A dilute two-dimensional Bose gas with a hard core and one repulsive step

Spinless bosons fill the plane, with ħ = mass = 1 and a pair potential v(r) that is infinite for r < 0.7, 1 up to r = 1 and 0 beyond. We bound the ground-state energy per particle, e, in the thermodynamic limit, at the densities n = 0.00001, n = 5×10⁻⁸, n = 2×10⁻²¹ and n = 5×10⁻⁴³.

Bounds on e are rounded outwards (lower ones down, upper ones up), and the gaps between them come from the printed numbers. Each k² is rounded down.

Solve ∇²f = vf outwards, with I₀(κr) and K₀(κr), κ = √v: κ = 1 gives f′/f = 2.903 at r = 1. Matching ln(r/a) gives the scattering length a = exp(−1/2.903) = 0.7086. Energies marked * are in units of the dilute limit, 2πn/|ln na²|.

Dyson's lemma. If −∇²f + vf = k²f has f > 0 and f′ ≥ 0 up to R, then integrating along rays in the other particles' Voronoi cells gives H ≥ k²X/2, where X counts the particles with a neighbour within R. The others form a packing, so their share is at most 2/(√3 nR²) (Thue), and e ≥ k²(1 − share)/2.

From above, take such an f with f′(b) just above 0, scaled to 1 from b on. Its product over pairs has e = (n/2)∫g(v − ½∇²ln f) (Jackson–Feenberg). The bracket is nonnegative, and as f ≤ 1 the pair distribution obeys g ≤ f²/(1 − h)², with h = n∫(1 − f²). So e ≤ e₂/(1 − h)², where e₂ = (n/2)∫(f′² + vf²).

Quantity | n = 0.00001 | n = 5×10⁻⁸ | n = 2×10⁻²¹ | n = 5×10⁻⁴³
na² | 5.02×10⁻⁶ | 2.51×10⁻⁸ | 1.00×10⁻²¹ | 2.51×10⁻⁴³
R | 470 | 6700 | 3.4×10¹⁰ | 2.1×10²¹
k² | 0.00000156 | 5.29×10⁻⁹ | 7.25×10⁻²³ | 9.31×10⁻⁴⁵
packed share | 0.523 | 0.5145 | 0.499 | 0.5237
e* ≥ | 0.0722 | 0.0715 | 0.0698 | 0.0692
b | 150 | 2000 | 8×10⁹ | 6×10²⁰
h | 0.06856 | 0.040653 | 0.00881 | 0.00590
e₂* | 1.18802 | 1.134155 | 1.0554 | 1.02303
e* ≤ | 1.3694 | 1.2324 | 1.0743 | 1.0353

Cells (Lieb–Yngvason). In Neumann cells of side ℓ, keep a share η of the kinetic energy, with gap Δ = ηπ²/(2ℓ²), and turn the rest into UX, with U = (1 − η)k²/2. In the constant state |0⟩ of p particles, let q be the chance that a pair is within R, and q₀ ≤ 1 its value without walls. Then ⟨X⟩ ≥ x = p(q/q₀)(1 − (1 − q₀)^(p−1)), and counting pairs gives ⟨X²⟩/⟨X⟩ ≤ w = min(p, p(p − 1)q[2 + (p − 2)(4q₀ + (p − 3)q)]/x). Since X ≥ X|0⟩⟨0|X/⟨X⟩, the cell's energy Eₚ is at least the smaller root of E² − (Δ + Uw)E + ΔUx, and E₁ = 0. If Eₚ ≥ μp − c up to a p at which Eₚ ≥ μp, superadditivity extends that to all p, and e ≥ μ − c/(nℓ²). The tables show a few p, and their x, w and Eₚ* use unrounded inputs.

n = 0.00001: ℓ = 440, R = 140, k² = 0.0000223 and η = 0.61 give Δ* = 3.02, U* = 0.844 and q = 0.2373. Take μ* = 0.2466.
p | 2 | 3 | 5
x | 0.4746 | 1.197 | 2.923
w | 2.000 | 3.000 | 5.000
Eₚ* | 0.2728 | 0.6187 | 1.243
Eₚ* − μ*p | −0.2204 | −0.1211 | 0.01
The worst of all p ≤ 5 is p = 1, so e* ≥ 0.2466 − 0.2466/1.936, which certifies 0.119.

n = 5×10⁻⁸: ℓ = 6600, R = 2000, k² = 6.92×10⁻⁸ and η = 0.56 give Δ* = 3.53, U* = 0.848 and q = 0.2185. Take μ* = 0.2635.
p | 2 | 4 | 6
x | 0.4370 | 1.938 | 3.716
w | 2.000 | 4.000 | 6.000
Eₚ* | 0.2637 | 0.9763 | 1.582
Eₚ* − μ*p | −0.2633 | −0.0777 | 0.001
The worst of all p ≤ 6 is p = 1, so e* ≥ 0.2635 − 0.2635/2.178, which certifies 0.142.

n = 2×10⁻²¹: ℓ = 3.2×10¹⁰, R = 10¹⁰, k² = 8.83×10⁻²² and η = 0.32 give Δ* = 5.93, U* = 1.16 and q = 0.2302. Take μ* = 0.4155.
p | 2 | 4 | 6
x | 0.4604 | 2.001 | 3.781
w | 2.000 | 4.000 | 6.000
Eₚ* | 0.4024 | 1.518 | 2.501
Eₚ* − μ*p | −0.4286 | −0.144 | 0.008
The worst of all p ≤ 6 is p = 2, so e* ≥ 0.4155 − 0.4286/2.048, which certifies 0.206.

n = 5×10⁻⁴³: ℓ = 2.3×10²¹, R = 5.8×10²⁰, k² = 1.25×10⁻⁴³ and η = 0.36 give Δ* = 10.5, U* = 1.25 and q = 0.1590. Take μ* = 0.5027.
p | 2 | 6 | 9
x | 0.3181 | 3.209 | 5.960
w | 2.000 | 6.000 | 9.000
Eₚ* | 0.3292 | 2.762 | 4.542
Eₚ* − μ*p | −0.6762 | −0.2542 | 0.0177
The worst of all p ≤ 9 is p = 2, so e* ≥ 0.5027 − 0.6762/2.645, which certifies 0.247.

Result | n = 0.00001 | n = 5×10⁻⁸ | n = 2×10⁻²¹ | n = 5×10⁻⁴³
e* ≥, cells reoptimized for Temple's Ux(Δ − Uw)/(Δ − Ux) | 0.0848 | 0.107 | 0.180 | 0.228
best gap/upper bound | 91% | 88% | 81% | 76%